The anatomy of a DQG certificate for the H₈⁻ zigzag at 1.00 Å, (9e, 8o)

The 8 protons lie in order along a strip of equilateral triangles with the side 1.00 Å. H is the Coulomb Hamiltonian of 9 electrons in the 8 natural orbitals of a ²Ag CASSCF/cc-pVDZ solution. This finite model is defined by its integrals in double precision, and its lower bounds say nothing about the continuum.

Orbitals (C2h labels; main atomic weights):
1 (ag): σ; H4/H5 1s 35%, H3/H6 1s 33%, H2/H7 1s 18%
2 (bu): σ; H2/H7 1s 40%, H1/H8 1s 29%
3 (bu): mixed; H4/H5 1s 37%, H3/H6 1s 26%, H2/H7 1s 20%
4 (ag): σ; H1/H8 1s 59%, H4/H5 1s 32%
5 (ag): σ*; H2/H7 1s 60%, H3/H6 1s 18%, non-valence 15%
6 (bu): σ*; H1/H8 1s 56%, H3/H6 1s 40%
7 (bu): σ*; H4/H5 1s 53%, H2/H7 1s 30%, non-valence 10%
8 (ag): σ*; H3/H6 1s 42%, H4/H5 1s 28%

The determinant Φ with occupations |22221000⟩ and unpaired spins up lies at −3.9785 hartree. E is H's lowest doublet eigenvalue, in millihartree (mEh) from there, and −E will be called the correlation energy. Which spin and symmetry blocks of the D, Q and G conditions carry the lower bound, and which squares hold its slack?

Energy bounds are rounded outwards (lower ones down, upper ones up). The gaps and percentages that follow come from the printed numbers, except the channels' shares in Φ and Ψ, which are rounded to add up to 100%.

⟨H⟩ is linear in the one- and two-electron density matrices (the moments), so its minimum under conditions that every state obeys is a lower bound, here certified in interval arithmetic. The minimizing moments are called the optimum. With annihilators a, occupations n = a†a and their total N, ⟨B†B⟩ ≥ 0 for any linear combination B of monomials aa (D), a†a† (Q) or a†a (G). For aaa (T1) or a†aa (T2), the three-electron terms cancel in ⟨B†B + BB†⟩ ≥ 0. T2′ is ⟨B†B + CC†⟩ ≥ 0, where C is of type a†aa and B adds single annihilators to it. The moments are averaged over the doublet (Φ's and Ψ's below, too), and obey the sum rules ⟨S²⟩ = 3/4 and ⟨X(N − 9)⟩ = 0 for X = 1 or a†a. So the 9 electrons form 12 singlet and 24 triplet pairs, and the 7 holes 15/2 and 27/2. The singlet operators are P(p,q) = (a_p↑a_q↓ + a_q↑a_p↓)/√2, P(p,p) = a_p↑a_p↓ and C(p,q) = (a†_p↑a_q↑ + a†_p↓a_q↓)/√2, and the triplets are represented by R(p,q) = a_p↑a_q↑ and M(p,q) = a†_p↑a_q↓. Each condition thus splits into a singlet and a triplet channel, which are matrices with a row for each operator.

Full CI (1,176 ²Ag functions) gives a state Ψ with the leading weights |22221000⟩ 0.935, |22201200⟩ 0.012, |22121010⟩ 0.0084, |22112100⟩ 0.0063, |21211101⟩ 0.0034, |22210110⟩ 0.0028 and occupations 1.992, 1.981, 1.964, 1.948, 1.004, 0.058, 0.034, 0.018. Ψ proves E ≤ −77.047 and is numerically exact, so a lower bound's gap to that is its own slack. DQG gives E ≥ −106.0 in 0.3 s, a gap of 28.953 mEh, or 38% of the correlation energy.

The multipliers found write H − L = Σ w B†B, with L the bound and w ≥ 0 in mEh, up to the sum rules and the spin average. So in Φ the squares add up to −L = 106 mEh. These are the largest, with the leading terms of each normalized B (all such details are uncertified).
block | terms of B that annihilate Φ | its other terms | w | ⟨B†B⟩ in Φ | product
G singlet Bu | 0.46 C(4,6) + 0.40 C(6,8) − 0.35 C(1,2) + … | −0.13 C(5,3) + 0.10 C(7,5) + 0.09 C(6,4) + 0.03 C(8,2) + 0.03 C(5,2) + … | 1053 | 0.025 | 26.3
G singlet Ag | 0.56 C(4,8) − 0.41 C(2,6) − 0.36 C(3,7) + … | 0.13 C(5,5) − 0.09 C(7,3) + 0.09 C(8,4) − 0.08 C(6,2) − 0.07 C(1,1) + … | 708 | 0.030 | 21.2
Q singlet Ag | 0.63 P†(1,1) + 0.43 P†(4,4) + 0.42 P†(2,2) + … | 0.09 P†(6,6) + 0.09 P†(7,7) + 0.06 P†(8,8) + … | 410 | 0.019 | 7.79
D singlet Ag | 0.62 P(6,6) + 0.55 P(8,8) + 0.45 P(7,7) + … | 0.13 P(4,4) + 0.06 P(3,3) + 0.06 P(1,1) + 0.05 P(2,2) + 0.03 P(1,5) + … | 199 | 0.027 | 5.37
That is 57% of the sum.

In Ψ they add up to the gap, and the bound would be exact if every B annihilated Ψ. These are the largest there.
block | terms of B that annihilate Φ | its other terms | w | ⟨B†B⟩ in Ψ | product
G singlet Bu | 0.46 C(4,6) + 0.40 C(6,8) − 0.35 C(1,2) + … | −0.13 C(5,3) + 0.10 C(7,5) + 0.09 C(6,4) + 0.03 C(8,2) + 0.03 C(5,2) + … | 1053 | 0.0021 | 2.21
G singlet Bu | 0.52 C(4,7) − 0.44 C(7,8) − 0.32 C(2,5) + … | −0.08 C(5,2) + 0.06 C(7,4) − 0.05 C(6,5) − 0.03 C(7,5) − 0.02 C(7,1) + … | 536 | 0.0042 | 2.25
G singlet Ag | 0.56 C(4,8) − 0.41 C(2,6) − 0.36 C(3,7) + … | 0.13 C(5,5) − 0.09 C(7,3) + 0.09 C(8,4) − 0.08 C(6,2) − 0.07 C(1,1) + … | 708 | 0.0026 | 1.84
G triplet Ag | 0.44 M(3,7) + 0.40 M(1,8) − 0.37 M(2,7) + … | 0.07 M(5,5) − 0.06 M(7,3) − 0.03 M(8,1) + 0.03 M(8,4) − 0.02 M(5,4) + … | 436 | 0.0029 | 1.26
That is 26% of the sum.

Each channel's share of those two sums, over all its squares before rounding, and the bound without it:
channel | rows | in Φ | in Ψ | E ≥ without it | factor on the gap
D singlet | 36 | 8% | 6% | −109.0 | ×1.10
D triplet | 28 | < 1% | 2% | −106.3 | ×1.01
Q singlet | 36 | 17% | 17% | −121.7 | ×1.54
Q triplet | 28 | < 1% | 6% | −107.9 | ×1.07
G singlet | 64 | 58% | 41% | −379 | ×10.4
G triplet | 64 | 17% | 28% | −116.9 | ×1.38

Without the G singlet, the optimum violates G, for example on orbitals 6, 7 [σ*]. Take B₁ = a†₆↑a₇↑ and B₂ = a†₆↓a₇↓.
rounded mean of | Ψ | optimum
B₁†B₁ = (1−n₆↑)n₇↑ = n₇↑ − n₆↑n₇↑ | 0.015 | −0.008
B₂†B₂ = (1−n₆↓)n₇↓ = n₇↓ − n₆↓n₇↓ | 0.015 | −0.008
B₁†B₂ = a†₇↑a₆↑a†₆↓a₇↓ = −a†₆↓a†₇↑a₇↓a₆↑ | 0.000 | −0.027
The last column's −0.008 for B₁ is already impossible, and the cross term makes it worse. For B = B₁ + B₂, ⟨B†B⟩ = −0.008 − 0.008 − 2×0.027 = −0.070, against 0.030 in Ψ.

Without the Q singlet, the optimum violates Q, for example on orbitals 3 [mixed] and 5 [σ*]. Take B₁ = a†₅↑a†₅↓ and B₂ = a†₃↑a†₃↓.
rounded mean of | Ψ | optimum
B₁†B₁ = (1−n₅↑)(1−n₅↓) = 1 − n₅↑ − n₅↓ + n₅↑n₅↓ | 0.006 | 0.008
B₂†B₂ = (1−n₃↑)(1−n₃↓) = 1 − n₃↑ − n₃↓ + n₃↑n₃↓ | 0.004 | −0.005
B₁†B₂ = a₅↓a₅↑a†₃↑a†₃↓ = a†₃↑a†₃↓a₅↓a₅↑ | −0.001 | −0.087
The last column's −0.005 for B₂ is already impossible, and the cross term makes it worse. For B = B₁ + B₂, ⟨B†B⟩ = 0.008 − 0.005 − 2×0.087 = −0.171, against 0.008 in Ψ.

Without the G triplet, the optimum violates G, for example on orbital 7 [σ*]. For B = a†₇↑a₇↓, B†B = (1−n₇↑)n₇↓ = n₇↓ − n₇↑n₇↓ has the mean 0.011 in Ψ, but −0.004 in that optimum.

Without the D singlet, the optimum violates D, for example on orbitals 5, 6 [σ*]. Take B₁ = a₆↓a₆↑ and B₂ = a₅↓a₅↑.
rounded mean of | Ψ | optimum
B₁†B₁ = n₆↑n₆↓ | 0.019 | 0.012
B₂†B₂ = n₅↑n₅↓ | 0.011 | 0.011
B₁†B₂ = a†₆↑a†₆↓a₅↓a₅↑ | 0.000 | −0.058
In the last column the cross term's size exceeds the Cauchy–Schwarz limit √(0.012×0.011) = 0.011. For B = B₁ + B₂, ⟨B†B⟩ = 0.012 + 0.011 − 2×0.058 = −0.093, against 0.030 in Ψ.

Without the Q triplet, the optimum violates Q, for example on orbitals 2, 4 [σ] and 6, 8 [σ*]. Take B₁ = a†₂↑a†₈↑ and B₂ = a†₄↑a†₆↑.
rounded mean of | Ψ | optimum
B₁†B₁ = (1−n₂↑)(1−n₈↑) = 1 − n₂↑ − n₈↑ + n₂↑n₈↑ | 0.0071 | 0.0069
B₂†B₂ = (1−n₄↑)(1−n₆↑) = 1 − n₄↑ − n₆↑ + n₄↑n₆↑ | 0.0071 | −0.0006
B₁†B₂ = a₈↑a₂↑a†₄↑a†₆↑ = a†₄↑a†₆↑a₈↑a₂↑ | 0.0034 | 0.0042
The last column's −0.0006 for B₂ is already impossible, and the cross term makes it worse. For B = B₁ − 2B₂, ⟨B†B⟩ = 0.0069 − 4×0.0006 − 4×0.0042 = −0.0123, against 0.0219 in Ψ.

Dropping a single symmetry block of G gives these lower bounds, and factors on the gap.
symmetry | rows | singlet | triplet
Ag | 32 | −207.0 (×4.49) | −112.7 (×1.23)
Bu | 32 | −315 (×8.22) | −111.2 (×1.18)

Adding three-index channels to DQG, one at a time:
added | rows | E ≥ | gap closed | seconds
T1 doublet | 168 | −91.78 | 49% | 0.6
T1 quartet | 56 | −101.7 | 15% | 0.4
T2′ doublet | 520 | −78.356 | 95% | 4.7
T2′ quartet | 224 | −93.35 | 44% | 0.7
all four | 968 | −78.356 | 95% | 6.4